A particle in a polyiamond of 38 triangles

·· ·· ·· ▲A ▼B ▲C ·· ·· ·· ·· ··
·· ·· ▲D ▼E ▲F ▼G ▲H ·· ▲I ·· ··
▼J ▲K ▼L ▲M ▼N ▲O ▼P ▲Q ▼R ▲S ▼T
▲U ▼V ▲W ▼X ▲Y ▼Z ▲a ▼b ▲c ▼d ▲e
▼f ▲g ▼h ▲i ▼j ▲k ·· ·· ·· ·· ··
·· ·· ·· ▼l ·· ·· ·· ·· ·· ·· ··

These equilateral triangles of side 1 are joined along their common edges. Bound the lowest eigenvalue λ₁ of the continuum −∇² with hard walls. Where is the particle?

Bounds are rounded outwards (lower ones down, upper ones up), and the tabulated levels μ are rounded down. Gaps come from the printed bounds.

The area is 19√3/2, so Faber–Krahn gives λ₁ ≥ 1.104. Along the three lattice directions, chord lengths ℓ are at most (6, 5, 4) in K, L, M, N, V, W and X; (6, 4, 4) in O, P, Y and Z; (6, 4, 3) in Q, a and b. Each chord costs at least π²/ℓ², |∇ψ|² is 2/3 of the three squared derivatives' sum, and no triangle, listed or not, has a smaller Σ1/ℓ² than the first, so λ₁ ≥ (2π²/3)(1/36 + 1/25 + 1/16) ≥ 0.8571.

Crouzeix–Raviart functions are linear on each triangle and match only at edge midpoints. Their lowest level μ obeys μu = 16u − 4s, where s sums u over the other edges of an edge's two triangles. By Collatz–Wielandt, the largest s/u for any positive u on the 46 inner edges bounds μ from below:

edge | u | s | s/u ≤
AB | 10 | 25 + 10 = 35 | 3.500
AE | 25 | 10 + 32 + 49 = 91 | 3.640
BC | 10 | 10 + 25 = 35 | 3.500
CG | 25 | 10 + 49 + 32 = 91 | 3.640
DE | 32 | 25 + 43 + 49 = 117 | 3.657
DL | 43 | 32 + 52 + 73 = 157 | 3.652
EF | 49 | 25 + 32 + 49 + 73 = 179 | 3.654
FG | 49 | 25 + 49 + 73 + 32 = 179 | 3.654
FN | 73 | 49 + 49 + 86 + 82 = 266 | 3.644
GH | 32 | 25 + 49 + 41 = 115 | 3.594
HP | 41 | 32 + 67 + 48 = 147 | 3.586
IR | 14 | 32 + 19 = 51 | 3.643
JK | 27 | 52 + 47 = 99 | 3.667
KL | 52 | 43 + 27 + 47 + 73 = 190 | 3.654
KV | 47 | 27 + 52 + 33 + 59 = 171 | 3.639
LM | 73 | 43 + 52 + 86 + 87 = 268 | 3.672
MN | 86 | 73 + 73 + 87 + 82 = 315 | 3.663
MX | 87 | 73 + 86 + 78 + 82 = 319 | 3.667
NO | 82 | 73 + 86 + 67 + 74 = 300 | 3.659
OP | 67 | 41 + 82 + 74 + 48 = 245 | 3.657
OZ | 74 | 82 + 67 + 73 + 48 = 270 | 3.649
PQ | 48 | 41 + 67 + 32 + 36 = 176 | 3.667
QR | 32 | 14 + 48 + 36 + 19 = 117 | 3.657
Qb | 36 | 48 + 32 + 29 + 21 = 130 | 3.612
RS | 19 | 14 + 32 + 9 + 13 = 68 | 3.579
ST | 9 | 19 + 13 = 32 | 3.556
Sd | 13 | 19 + 9 + 12 + 7 = 47 | 3.616
UV | 33 | 47 + 13 + 59 = 119 | 3.607
Uf | 13 | 33 + 12 = 45 | 3.462
VW | 59 | 47 + 33 + 78 + 58 = 216 | 3.662
WX | 78 | 87 + 59 + 58 + 82 = 286 | 3.667
Wh | 58 | 59 + 78 + 31 + 43 = 211 | 3.638
XY | 82 | 87 + 78 + 73 + 63 = 301 | 3.671
YZ | 73 | 74 + 82 + 63 + 48 = 267 | 3.658
Yj | 63 | 82 + 73 + 44 + 30 = 229 | 3.635
Za | 48 | 74 + 73 + 29 = 176 | 3.667
ab | 29 | 36 + 48 + 21 = 105 | 3.621
bc | 21 | 36 + 29 + 12 = 77 | 3.667
cd | 12 | 13 + 21 + 7 = 41 | 3.417
de | 7 | 13 + 12 = 25 | 3.572
fg | 12 | 13 + 31 = 44 | 3.667
gh | 31 | 58 + 12 + 43 = 113 | 3.646
hi | 43 | 58 + 31 + 44 + 24 = 157 | 3.652
ij | 44 | 63 + 43 + 24 + 30 = 160 | 3.637
il | 24 | 43 + 44 = 87 | 3.625
jk | 30 | 63 + 44 = 107 | 3.567

So μ ≥ 16 − 4×268/73 = 96/73, from LM. Liu's bound 1/λ₁ ≤ 1/μ + (0.1893h)² allows for what such functions miss on triangles of side h. With h = 1 it gives λ₁ ≥ 1.255. From above, take a continuous piecewise linear ψ with these values on the lattice with h = 1/2, where dots lie on the wall:

                 ·   ·   ·
               ·   3   3   ·
             ·   6   8   5   ·       ·
           ·   8  12  12   7   ·   ·   ·
 ·   ·   ·   9  15  17  14   8   ·   1   ·   ·   ·
   ·   3  10  16  19  18  14   8   4   2   1   ·
     ·   8  15  19  18  15  10   6   3   1   ·
   ·   6  12  16  16  12   8   5   3   2   1   ·
 ·   3   7  11  12   9   ·   ·   ·   ·   ·   ·   ·
   ·   3   5   7   6   3   ·
     ·   ·   ·   2   ·   ·   ·
               ·   ·
                 ·

With Σψ² = 5551 and Σψψ′ = 14916 over neighbouring pairs, λ₁ ≤ 32(16653 − 14916)/(16653 + 14916) ≤ 1.761. On finer meshes, the same two methods give:

h | edges | μ | lower | upper | gap/upper | time
1/2 | 206 | 1.539 | 1.518 | 1.749 | 13% | 20 ms
1/4 | 868 | 1.5939 | 1.588 | 1.671 | 5.0% | 30 ms
1/8 | 3560 | 1.6146 | 1.613 | 1.644 | 1.9% | 90 ms
1/16 | 14416 | 1.6228 | 1.622 | 1.635 | 0.80% | 1.1 s (also bounding λ₂ to λ₅)

Given λ₂ ≥ 3.19 from the last mesh, Lehmann–Goerisch with 3401 quartic functions narrows this to 1.628324 ≤ λ₁ ≤ 1.628377.

From the largest down, the probabilities in the best trial state, and in brackets those of the Crouzeix–Raviart eigenvector at h = 1 (both uncertified), are M 11.2% (10.0%), N 11.0% (9.3%), X 10.3% (10.0%), O 8.8% (7.9%), Y 6.5% (7.7%), F 6.2% (4.8%), W 6.1% (6.3%), Z 5.7% (6.2%), L 5.1% (4.9%), P 3.7% (3.8%), V 3.0% (3.2%), E 2.6% (1.9%) and the other 26 together 19.8% (24.0%).